Weighted clusters for a Kitaev–Heisenberg-type model on the simplex-decorated hyperoctagon lattice, K = (1, 1, 1, 1), J = −0.1

Spins 1/2 with Pauli matrices σ = (X, Y, Z) sit on the infinite hyperoctagon lattice with every site replaced by a fully connected group of sites, one for each of its bonds. Its 3D cell has 24 sites (A1 to A16, B1 to B8), and A13(−1,0,0) is A13 shifted by (−1,0,0) cells. Each cell's 36 bonds form four symmetry classes:
class 1, K₁ = 1: x-bonds A1–B1, A3–B5, A5–B3, A7–B2, A8–B6, A9–B4, A15–B7, A16–B8; y-bonds A2–B1, A4–B3, A6–B2, A10–B4, A11–B6, A12–B7, A13–B5, A14–B8 (making three-site paths)
class 2, K₂ = 1: z-bonds A1–A2, A3–A13, A4–A5, A6–A7, A8–A11, A9–A10, A12–A15, A14–A16 (making dimers)
class 3, K₃ = 1: x-bonds A2–A4, A6–A14, A10–A12, A11–A13(−1,0,0); y-bonds A1–A3, A5–A8, A7–A9, A15–A16(−1,0,0) (making dimers)
class 4, K₄ = 1: z-bonds B1–B2, B3–B4(0,−1,0), B5–B8(0,0,1), B6–B7(0,−1,1) (making dimers)
H = Σ K σᵞᵢσᵞⱼ + J Σ σᵢ·σⱼ counts each bond once, with J = −0.1. Here γ is the bond's own axis. Bound the ground-state energy per site, e.

Bounds are rounded outwards (lower ones down, upper ones up), and a tiny safety margin can shift even round values. Gaps and percentages come from the printed numbers.

Let k₁, k₂, k₃, k₄ be the means of ⟨σᵞσᵞ⟩ over each class and c₁, c₂, c₃, c₄ those of ⟨σ·σ⟩ over each class. Then e = (2/3)k₁ + (1/3)k₂ + (1/3)k₃ + (1/6)k₄ − (1/15)c₁ − (1/30)c₂ − (1/30)c₃ − (1/60)c₄. A symmetry that permutes the bonds' axes permutes X, Y and Z with them, by a rotation that includes time reversal if the permutation is odd. One bond is diagonal in Bell states, with levels −0.7, −1.1, 0.9, 0.9. Term by term, e ≥ −(3/2) × 1.1 = −1.6500.

Any state bounds e from above. These repeat a unit along the given cell vectors, perhaps with commuting or disjoint gates on top, so that interval arithmetic can evaluate them on the infinite lattice.
optimized unit | repeated by | e ≤
24 unentangled spins | (1,0,0) (0,1,0) (0,0,1) | −0.4934
24 spins with 36 commuting gates exp(−iθSᶻSᶻ), one a bond, in local axes | (1,0,0) (0,1,0) (0,0,1) | −0.6993
two 12-site clusters | (1,0,0) (0,1,0) (0,0,1) | −0.7137
two 12-site clusters joined by three 4-site and three 3-site gates | (1,0,0) (0,1,0) (0,0,1) | −0.7367

For Anderson's cluster bound, spread one cell's total couplings, 16 for k₁, 8 for k₂, 8 for k₃, 4 for k₄, −1.6 for c₁, −0.8 for c₂, −0.8 for c₃ and −0.4 for c₄, over the matching terms in a cluster, to make an operator W. Averaged over its symmetry copies, ⟨W⟩ = 24e in the ground state, so e ≥ λ/24 for its lowest eigenvalue λ. The weights can be tuned, and other terms added with weights that cancel over equivalent places, since neither changes that average. These are five of 35 clusters tried with tuned weights, each the best trade-off of bound and simplicity in its size range, except III, picked as a weaker contrast:
I, A1 with its three neighbours and three further sites: A1, A2, B1, A3, A13, B5, B2
II, A1 with its three neighbours and five further sites: A1, A2, B1, A3, A13, B5, A4, B2, A6
III, a class-4 bond with its four neighbours and four further sites: B1, B2, A1, A2, A6, A7, A3, A4, A9, A14
IV, A1 with its three neighbours and seven further sites: A1, A2, B1, A3, A13, B5, A4, B2, A6, A7, B8(0,0,1)
V, a class-2 bond with two of its three neighbours and eight further sites: A1, A2, A3, A4, A5, A13, B3, B5, A8, A11(1,0,0), B4(0,−1,0), B8(0,0,1)

The table has certified lower bounds on e, with the number of free weights in brackets. The gap is from a row's best bound to the best trial state's energy, relative to that energy's magnitude, 0.7367.
cluster | sites | bonds by class | equal weights | tuned weights | added pair terms | gap | seconds
I | 7 | 4+2+1+1 | −0.8820 | −0.8225 (8) | −0.8189 (30) | 11% | 0.3
II | 9 | 5+2+2+1 | −0.8756 | −0.8041 (12) | −0.7957 (52) | 8.0% | 3
III | 10 | 4+2+4+1 | −0.8144 | none free | none free | 11% | 0.1
IV | 11 | 6+3+2+2 | −0.8569 | −0.7928 (18) | −0.7876 (94) | 6.9% | 24
V | 12 | 4+3+4+2 | −0.8514 | −0.8295 (6) | −0.8193 (34) | 11% | 17
On IV, tuned weights close 53% of the gap from −0.8569 and added pair terms 4.3%. The 11 sites of IV beat the 12 of V by 0.0317.

Number the sites of III from 1 to 10. Equal weights put 4 for k₁ on 1–3, 1–4, 2–5, 2–6; 4 for k₂ on 3–4, 5–6; 2 for k₃ on 3–7, 4–8, 5–10, 6–9; 4 for k₄ on 1–2; −0.4 for c₁ on 1–3, 1–4, 2–5, 2–6; −0.4 for c₂ on 3–4, 5–6; −0.2 for c₃ on 3–7, 4–8, 5–10, 6–9; −0.4 for c₄ on 1–2. Interval Cholesky factorization proves W ≥ −19.5447, so e ≥ −0.8144.

The best lower bound is the table's entry for IV with added pair terms, whose certificate isn't printed. So −0.7876 ≤ e ≤ −0.7367, which is 0.2433 to 0.2942 below the unentangled state's −0.4934.
uncertified mean | optimum of cluster IV | best trial state | difference × coefficient in e
k₁ | −0.4523 | −0.3859 | 0.0443
k₂ | −0.4814 | −0.5637 | −0.0274
k₃ | −0.6320 | −0.5091 | 0.0410
k₄ | −0.6321 | −0.6903 | −0.0097
c₁ | −0.3392 | −0.3498 | 0.0007
c₂ | −0.3036 | −0.2797 | −0.0008
c₃ | 0.8411 | 0.8031 | 0.0013
c₄ | 0.8510 | 0.7618 | 0.0015
The last column adds up to 0.0509, which is cluster IV's gap.

Retuning cluster IV, without added terms, at other values of J gives these bounds, beside some of its uncertified means:
J | e ≥ | c₁ | c₂ | c₃ | c₄
−0.7 | −1.0985 | 0.44 | 0.45 | 0.74 | 0.75
−0.5 | −0.9533 | 0.24 | 0.27 | 0.78 | 0.77
−0.3 | −0.8477 | −0.04 | 0.07 | 0.82 | 0.83
0.1 | −0.9493 | −0.53 | −0.74 | −2.10 | −2.10
0.3 | −1.2957 | −0.60 | −0.81 | −2.22 | −2.22
0.7 | −2.0264 | −0.66 | −0.83 | −2.28 | −2.29
Used as a trial state at another J, the original ground state has energy e + ((2/3)c₁ + (1/3)c₂ + (1/3)c₃ + (1/6)c₄)(J + 0.1), which can't be below that row's bound. Since e ≤ −0.7367, J = 0.1 gives (2/3)c₁ + (1/3)c₂ + (1/3)c₃ + (1/6)c₄ ≥ (−0.9493 + 0.7367)/0.2 ≥ −1.063 and J = −0.5 gives (2/3)c₁ + (1/3)c₂ + (1/3)c₃ + (1/6)c₄ ≤ (−0.9533 + 0.7367)/(−0.4) ≤ 0.542.